Temple's bound for H₆⁵⁺ as a piece of the square lattice

Nuclei 1–6, each of charge 1, are fixed in the xy plane at (0,0), (0,1), (0,2), (1,1), (2,0) and (2,1), in units of 4. An electron in ℝ³, at distances r₁, …, r₆ from them, has H = −½Δ − 1/r₁ − … − 1/r₆ in atomic units. We enclose its ground energy E from a trial function's mean ⟨H⟩ and variance σ².

Bounds are rounded outwards (lower ones down, upper ones up), and gaps come from the printed numbers. Each basis's ⟨H⟩ and Eckart's numerator are rounded up, and ρ and Eckart's denominator down.

The point group is Cs, and no two sites are equivalent. The distances, which the sums use unrounded, are
site | to 1 | to 2 | to 3 | to 4 | to 5 | to 6 | others' charge/distance, summed | ⟨H⟩ in its 1s orbital
1 | 0 | 4 | 8 | 5.66 | 8 | 8.94 | 0.789 | −1.29
2 | 4 | 0 | 4 | 4 | 8.94 | 8 | 0.987 | −1.49
3 | 8 | 4 | 0 | 5.66 | 11.3 | 8.94 | 0.752 | −1.25
4 | 5.66 | 4 | 5.66 | 0 | 5.66 | 4 | 1.03 | −1.53
5 | 8 | 8.94 | 11.3 | 5.66 | 0 | 4 | 0.752 | −1.25
6 | 8.94 | 8 | 8.94 | 4 | 4 | 0 | 0.849 | −1.35

The ground state has no node, so the group leaves it unchanged, and all trial functions below are invariant too. If ρ is at most the next level of that symmetry, then ⟨(H−E)(H−ρ)⟩ ≥ 0, so E ≥ ⟨H⟩ − σ²/(ρ − ⟨H⟩) once ⟨H⟩ < ρ. Birman–Schwinger with N Sturmian shells on each of the 6 sites and a bounded tail certifies these floors under the first three such levels:
N | lowest | second | third | time
2 | −3.56 | −3.56 | −3.56 | 30 ms
4 | −2.04 | −2.03 | −2.02 | 50 ms
6 | −1.69 | −1.64 | −1.59 | 0.1 s
8 | −1.61 | −1.53 | −1.45 | 0.7 s
10 | −1.582 | −1.497 | −1.399 | 2.9 s
So take ρ = −1.5.

As a first trial function u, add up
e^(−0.8r₁²);
e^(−0.1r₂²) + 6e^(−0.8r₂²);
e^(−0.8r₃²);
3e^(−0.1r₄²) + 10e^(−0.8r₄²);
2e^(−0.8r₆²).
With T = −½Δ and V = T − H, normalized u has ⟨T⟩ = 0.3935, ⟨V⟩ = 1.9109, ‖Tu‖² = 0.576, 2⟨Tu,Vu⟩ = 2.295 and ⟨V²⟩ = 4.336. So ⟨H⟩ is in [−1.5175, −1.5174] and σ² = ‖Hu‖² − ⟨H⟩² ≈ 0.576 − 2.295 + 4.336 − 2.303, from unrounded integrals, is at most 0.315, which gives E ≥ −1.5175 − 0.315/0.0174 ≥ −19.7.

Now give each site Gaussians with exponents 0.02×2.5ʲ, j = 0–31 for s, 1–10 for p, 1–6 for d and 2–4 for f, and keep their combinations of that symmetry; the interval integrals take 16 s. Temple uses the Ritz vector, and Lehmann's bound is Temple's maximized over the basis, which grows in j or in angular momentum, whichever gives the smaller σ². The split is the percentage of σ² within 0.12 of a site, from 0.12 to 1.2, and beyond 1.2 (uncertified).
basis | size | ⟨H⟩ | σ² ≤ | split | Temple | Lehmann | its gap/(−E)
s, j≤3 | 24 | −1.505 | 0.236 | 35/54/11 | −48.71 | −45.15 | 2793%
s, j≤6 | 42 | −1.553 | 0.187 | 83/14/3 | −5.09 | −4.59 | 194%
s, j≤10 | 66 | −1.555 | 0.0432 | 85/3/12 | −2.35 | −2.29 | 47%
s, j≤15 | 96 | −1.555 | 0.0103 | 38/11/51 | −1.75 | −1.73 | 11%
sp, j≤15 | 216 | −1.5619 | 0.00555 | 68/6/26 | −1.652 | −1.645 | 5.3%
sp, j≤20 | 246 | −1.5619 | 0.00229 | 21/15/64 | −1.599 | −1.592 | 1.9%
spd, j≤20 | 354 | −1.56291 | 0.000476 | 82/3/15 | −1.5705 | −1.5700 | 0.45%
spd, j≤25 | 384 | −1.56291 | 0.000132 | 33/11/56 | −1.5651 | −1.5647 | 0.11%
spdf, j≤25 | 456 | −1.562935 | 6.85×10⁻⁵ | 61/10/29 | −1.56403 | −1.56385 | 0.059%
spdf, j≤31 | 492 | −1.562935 | 3.33×10⁻⁵ | 21/19/60 | −1.56347 | −1.56329 | 0.023%
In the last row Temple's bound is 3.33×10⁻⁵/0.0629 ≈ 0.00053 under ⟨H⟩, and beats the Sturmian floor −1.582.

Raising the top exponent from 4.9 to 191 divides σ² by 4.3 and lifts Temple's bound by 2.7, while the unrounded ⟨H⟩ moves by 0.002. A missing cusp costs variance in proportion to (charge × ψ)² at the site. The best ψ has |ψ| = 0.047 at {1}, |ψ| = 0.29 at {2}, |ψ| = 0.037 at {3}, |ψ| = 0.44 at {4}, |ψ| = 0.016 at {5} and |ψ| = 0.070 at {6}, which, counting every site, predicts shares of 1%, 29%, <1%, 68%, <1% and 2%; within 0.12 of the sites, the row s, j≤10 has 1%, 26%, <1%, 71%, <1% and 2%.

Leaving out some of the 492 functions moves the two unrounded bounds as follows:
left out | ⟨H⟩ rises by | Lehmann falls by
j>10 | 7.2×10⁻⁶ | 0.52
exponents up to 0.05 | 4.1×10⁻⁶ | 9.5×10⁻⁵
p | 0.0011 | 0.025
d | 0.00079 | 0.019
f | 2.4×10⁻⁵ | 0.00080
those on {1} | 0.00060 | 0.0046
those on {2} | 0.015 | 0.030
those on {3} | 0.00039 | 0.0037
those on {4} | 0.041 | 0.33
those on {5} | 8.2×10⁻⁵ | 0.00075
those on {6} | 0.0012 | 0.0056

The second level's floor from N = 6, −1.64, is under E itself and can't serve as ρ. With ρ = −1.53 from N = 8, Temple's last gap would be 0.0010 in place of 0.00053. Lehmann's method with two levels under ρ = −1.4 gives E ≥ −1.56307. Its floor for the second level of this symmetry, with the second Ritz value, puts that level in [−1.46827, −1.46805], which is [0.09466, 0.09502] above E. By Eckart's inequality, at most (⟨H⟩ − E)/(ρ − E) ≤ 0.00014/0.0630 ≤ 0.0023 of the last Ritz vector's squared norm lies outside the true state. Altogether −1.56307 ≤ E ≤ −1.562935.